Weighted Anderson clusters for a spin-(½, ½, ½, 1) Heisenberg strip with four sites, one triangle, one pentagon and one pendant spin per cell

Each cell n ∈ ℤ has spins aₙ, bₙ, cₙ and dₙ of lengths ½, ½, ½ and 1 (ħ = 1), and

H = Σₙ [aₙ·bₙ − 0.5 (aₙ·cₙ + cₙ·aₙ₊₁) + aₙ·aₙ₊₁ + cₙ·dₙ + dₙ·dₙ₊₁].

Bound the ground-state energy per cell, e, by sharing each coupling among its copies in a finite cluster, equally and then optimally.

Gaps come from the printed, rounded bounds.

If the translates of K add up to H, then e is at least K's lowest level. All bounds are verified and rounded outwards. On the consecutive sites d₁, a₂, b₂, c₂, d₂, a₃ (written d₁…a₃), equal shares give

K = a₂·b₂ − (1/2) (a₂·c₂ + c₂·a₃) + a₂·a₃ + c₂·d₂ + d₁·d₂.

The sectors of K begin at −3.452 for total spin 0 (6 multiplets), −3.5353 for 1 (13), −2.182 for 2 (11), −0.702 for 3 (5) and 1.75 for 4 (1). So e ≥ −3.536.

On a₁…a₃, equal shares give

K = (1/2) (a₁·b₁ + a₂·b₂ + a₁·a₂ + a₂·a₃ + c₁·d₁ + c₂·d₂) − (1/4) (a₁·c₁ + a₂·c₂ + c₁·a₂ + c₂·a₃) + d₁·d₂.

The lowest sectors of K begin at −3.4471 for total spin ½ (62 multiplets), −3.124 for 3/2 (83), −2.757 for 5/2 (62) and −1.879 for 7/2 (29). So e ≥ −3.448.

The lowest multiplet has ⟨a₁·b₁⟩ = −0.69 and ⟨a₂·b₂⟩ = −0.49; ⟨a₁·c₁⟩ = 0.05 and ⟨a₂·c₂⟩ = −0.02; ⟨c₁·a₂⟩ = 0.038 and ⟨c₂·a₃⟩ = 0.079; ⟨a₁·a₂⟩ = −0.21 and ⟨a₂·a₃⟩ = −0.45. To first order, moving part of a positive coupling to a copy with a higher mean, or of a negative coupling to a copy with a lower mean, raises the level. Optimizing and rounding gives

K = 0.1 a₁·b₁ + 0.9 a₂·b₂ − 0.1 a₁·c₁ − 0.4 a₂·c₂ − 0.4 c₁·a₂ − 0.1 c₂·a₃ + 0.5 a₁·a₂ + 0.5 a₂·a₃ + 0.5 c₁·d₁ + 0.5 c₂·d₂ + d₁·d₂.

The lowest sectors of K begin at −3.397 for total spin ½, −3.319 for 3/2, −2.975 for 5/2 and −1.878 for 7/2. So e ≥ −3.397.

Matrix-product states of bond dimension χ give e ≤ −2.461 (χ = 2), −2.777 (χ = 4), −2.832 (χ = 8), −2.879 (χ = 16), −2.892 (χ = 32) and −2.894 (χ = 48). For 11 of the 19 clusters tried, picked by their results, the table has the lower bound with equal shares, that level's total spin, and the bound with optimized shares. A gap is the distance to −2.894 as a fraction of |e| ≈ 2.894.

cluster | spins | states | equal shares | total spin | gap | optimized | gap | time
d₁…a₃ | 6 | 144 | −3.536 | 1 | 22% | −3.536 | 22% | 0.02 s
c₁…a₃ | 7 | 288 | −3.512 | ½ | 21% | −3.512 | 21% | 0.05 s
a₁…d₂ | 8 | 576 | −3.511 | 0 | 21% | −3.511 | 21% | 0.08 s
d₁…d₃ | 9 | 1728 | −3.201 | 1 | 11% | −3.155 | 9.0% | 0.2 s
a₁…b₃ | 10 | 2304 | −3.439 | 0 | 19% | −3.397 | 17% | 0.3 s
b₁…c₃ | 10 | 2304 | −3.528 | degenerate | 22% | −3.510 | 21% | 0.3 s
c₁…d₃ | 10 | 3456 | −3.217 | ½ | 11% | −3.150 | 8.8% | 0.4 s
d₁…a₄ | 10 | 3456 | −3.158 | ½ | 9.1% | −3.051 | 5.4% | 0.3 s
c₁…a₄ | 11 | 6912 | −3.163 | 0 | 9.3% | −3.043 | 5.1% | 1 s
d₁…b₄ | 11 | 6912 | −3.125 | 1 | 8.0% | −3.049 | 5.4% | 0.9 s
a₁…d₃ | 12 | 13824 | −3.141 | ½ | 8.5% | −3.042 | 5.1% | 3 s

So −3.042 ≤ e ≤ −2.894. The lower bound comes from the row a₁…d₃, whose shares are listed below. On d₁…d₃ optimizing gains 0.046. With the rest kept equal, reweighting aₙ·bₙ, cₙ·dₙ and dₙ·dₙ₊₁ alone recovers 95% of the unrounded gain; aₙ·cₙ alone, 4% (separate gains need not add up).

On a₁…d₃, the rounded shares below, listed from left to right, prove e ≥ −3.042. At the optimum, some state of the lowest level gives all copies of a term one mean. The means are uncertified.

term | copies' means at equal shares | new shares | common mean at the optimum | trial state
aₙ·bₙ | −0.63, −0.53, −0.62 | 0.04, 0.87, 0.09 | −0.604 | −0.641
aₙ·cₙ | 0.03, 0.003, 0.03 | −0.07, −0.34, −0.09 | 0.030 | 0.029
cₙ·aₙ₊₁ | 0.04, 0.07 | −0.27, −0.23 | 0.044 | 0.029
aₙ·aₙ₊₁ | −0.32, −0.32 | 0.48, 0.52 | −0.270 | −0.212
cₙ·dₙ | −0.91, −0.59, −0.92 | 0.12, 0.78, 0.1 | −0.828 | −0.834
dₙ·dₙ₊₁ | −1.39, −1.39 | 0.5, 0.5 | −1.303 | −1.180

With coupling J on aₙ·bₙ, aₙ·aₙ₊₁, cₙ·dₙ and dₙ·dₙ₊₁, the cluster a₁…a₃ has these rounded best shares. The upper bounds use χ ≤ 16.

J | equal-share bound | shares of aₙ·bₙ | aₙ·cₙ | cₙ·aₙ₊₁ | aₙ·aₙ₊₁ | cₙ·dₙ | e ≥ | e ≤
0.25 | −0.922 | 0.06, 0.19 | −0.2, −0.3 | −0.46, −0.04 | 0.18, 0.07 | 0.14, 0.11 | −0.903 | −0.768
0.5 | −1.750 | 0.05, 0.45 | −0.1, −0.4 | −0.4, −0.1 | 0.25, 0.25 | 0.25, 0.25 | −1.717 | −1.460
1.5 | −5.155 | 0.25, 1.25 | 0, −0.5 | −0.5, 0 | 0.75, 0.75 | 0.75, 0.75 | −5.091 | −4.306
2 | −6.866 | 0.25, 1.75 | 0, −0.5 | −0.5, 0 | 1, 1 | 1, 1 | −6.779 | −5.736